Handy–Bessis bounds for a superconducting island with Josephson energy −5 cos φ − 0.8 cos 3φ

A superconducting island has H = 4n² + V in units of its charging energy e²/2C, with V = −5 cos φ − 0.8 cos 3φ. The phase φ has period 2π, and n = −i d/dφ counts Cooper pairs, with no cut-off. V has a local minimum of −5.80 at φ = 0; a local maximum of 5.80 at φ = π. Bound the lowest level, E₀.

Bounds, including derived ones, are rounded outwards (lower ones down, upper ones up). Widths come from the printed numbers.

The lowest state has no node, so cₜ = ∫ψ cos tφ dφ are the moments of a positive measure. For a test function h, (H − E)h = R with
  R = −4h″ + (−5 cos φ − 0.8 cos 3φ − E)h.
At E = E₀, ∫Rψ dφ = 0. Taking h = cos tφ gives
  −0.4cₜ₊₃ − 2.5cₜ₊₁ + [4t² − E]cₜ − 2.5cₜ₋₁ − 0.4cₜ₋₃ = 0
With c₀ = 1, in terms of E, c₁ and c₂,
  c₃ = −1.25E − 6.25c₁
  c₄ = −6.25 + 10c₁ − 2.5Ec₁ − 7.25c₂
  c₅ = (125E + 509c₁ + 640c₂ − 40Ec₂)/16
  c₆ = (609 − 1800E + 50E² − 10000c₁ + 500Ec₁ + 625c₂)/16
  c₇ = (−64000 − 1625E + 92111c₁ − 27200Ec₁ + 400E²c₁ − 90240c₂ + 2160Ec₂)/64

Their Toeplitz matrix must be positive. Where that fails, some h has R > 0, which the integral above forbids at E₀. At E = −2.6,
  h = 30 + 23 cos φ + 4 cos 2φ + cos 3φ
  h″ = −23 cos φ − 16 cos 2φ − 9 cos 3φ
  R = 20.1 − 9.8 cos φ + 5.2 cos 2φ + 4.6 cos 3φ − 11.7 cos 4φ − 1.6 cos 5φ − 0.4 cos 6φ
R is positive, with minimum 1.2 at φ ≈ ±1.42. As h > 0 too, the local energy E + R/h exceeds E, and E₀ > −2.6 (Barta).
At E = −2.21,
  h = 1239 + 1079 cos φ + 177 cos 2φ + 38 cos 3φ + 8 cos 4φ + cos 5φ
  h″ = −1079 cos φ − 708 cos 2φ − 342 cos 3φ − 128 cos 4φ − 25 cos 5φ
  R = 25.49 − 10.91 cos φ − 1.33 cos 2φ − 1.72 cos 3φ + 0.58 cos 4φ + 11.41 cos 5φ − 17.7 cos 6φ − 3.2 cos 7φ − 0.4 cos 8φ
R is positive, with minimum 2.2 at φ = 0. Also h > 0, so E₀ > −2.21.
At E = −1.8,
  h = −26 − 26 cos φ − 4 cos 2φ − cos 3φ
  h″ = 26 cos φ + 16 cos 2φ + 9 cos 3φ
  R = 18.6 − 9.2 cos φ + 6.7 cos 2φ − 7 cos 3φ + 12.9 cos 4φ + 1.6 cos 5φ + 0.4 cos 6φ
R is positive, with minimum 2.4 at φ ≈ ±0.707. Here h < 0, so the local energy E + R/h is below E, and E₀ < −1.8.
At E = −2.184,
  h = −1246 − 1094 cos φ − 180 cos 2φ − 38 cos 3φ − 8 cos 4φ − cos 5φ
  h″ = 1094 cos φ + 720 cos 2φ + 342 cos 3φ + 128 cos 4φ + 25 cos 5φ
  R = 28.936 − 10.096 cos φ − 5.12 cos 2φ + 15.808 cos 3φ + 5.628 cos 4φ − 10.184 cos 5φ + 17.7 cos 6φ + 3.2 cos 7φ + 0.4 cos 8φ
R is positive, with minimum 2.8 at φ ≈ ±0.545. Here h < 0, so the local energy E + R/h is below E, and E₀ < −2.184.
The table has the best bounds found as more moments are used, each with an exactly checked h. Diagonalization guides the search for E. The interval's width is relative to the first excitation energy, E₁ − E₀ ≈ 5.83.

moments up to | largest parity block | E₀ | width | seconds
harmonic 4 | 3 | [−4.2, 0.1] | 0.74 | 0.03
harmonic 6 | 4 | [−2.48, −1.88] | 0.10 | 0.03
harmonic 8 | 5 | [−2.208, −2.188] | 0.0034 | 0.03
harmonic 10 | 6 | [−2.19826, −2.19783] | 7.4×10⁻⁵ | 0.04
harmonic 12 | 7 | [−2.1980526, −2.1980450] | 1.3×10⁻⁶ | 0.05
harmonic 14 | 8 | [−2.19804882, −2.19804874] | 1.4×10⁻⁸ | 0.07

Perturbation theory about the free island multiplies its lowest state by 1 + h₁ + h₂ + …, with
  h₁ = (225 cos φ + 4 cos 3φ)/180
  h₂ = (59625 cos 2φ + 2250 cos 4φ + 16 cos 6φ)/259200
Its energy term vanishes at orders 3 and 5. Its partial sums, of the terms as rounded, compare with the best bounds on E₀ as follows.

order | energy term | sum | (sum − nearer bound)/(E₁ − E₀)
0 and 1 | 0 | 0 | 0.38
2 | −5641/1800 ≈ −3.134 | −3.134 | −0.16
4 | ≈ 2.023 | −1.111 | 0.19
6 | ≈ −2.820 | −3.931 | −0.30

Let E* be the lowest level for V = −2.5 cos φ − 0.8 cos 3φ. With test functions h,
  R = −4h″ + (−2.5 cos φ − 0.8 cos 3φ − E)h
  −0.4cₜ₊₃ − 1.25cₜ₊₁ + [4t² − E]cₜ − 1.25cₜ₋₁ − 0.4cₜ₋₃ = 0
  c₃ = −1.25E − 3.125c₁
  c₄ = −3.125 + 10c₁ − 2.5Ec₁ − 4.125c₂
  c₅ = (250E + 361c₁ + 2560c₂ − 160Ec₂)/64
At E = −0.71,
  h = 3362 + 1850 cos φ + 189 cos 2φ + 80 cos 3φ + 13 cos 4φ + cos 5φ
  h″ = −1850 cos φ − 756 cos 2φ − 720 cos 3φ − 208 cos 4φ − 25 cos 5φ
  R = 42.52 − 8.55 cos φ + 5.29 cos 2φ − 5.3 cos 3φ − 0.02 cos 4φ + 8.86 cos 5φ − 33.25 cos 6φ − 5.2 cos 7φ − 0.4 cos 8φ
R is positive, with minimum 1.2 at φ ≈ ±2.03. Also h > 0, so E* > −0.71.
At E = −0.687,
  h = −3790 − 2100 cos φ − 215 cos 2φ − 90 cos 3φ − 15 cos 4φ − cos 5φ
  h″ = 2100 cos φ + 860 cos 2φ + 810 cos 3φ + 240 cos 4φ + 25 cos 5φ
  R = 57.27 − 6.95 cos φ − 9.805 cos 2φ + 17.67 cos 3φ − 16.555 cos 4φ + 4.063 cos 5φ + 37.25 cos 6φ + 6 cos 7φ + 0.4 cos 8φ
R is positive, with minimum 8.0 at φ ≈ ±0.500. Here h < 0, so the local energy E + R/h is below E, and E* < −0.687.
Moments up to harmonic 14 put E* in [−0.69962466, −0.69962459], and E* − E₀ in [1.49842408, 1.49842423].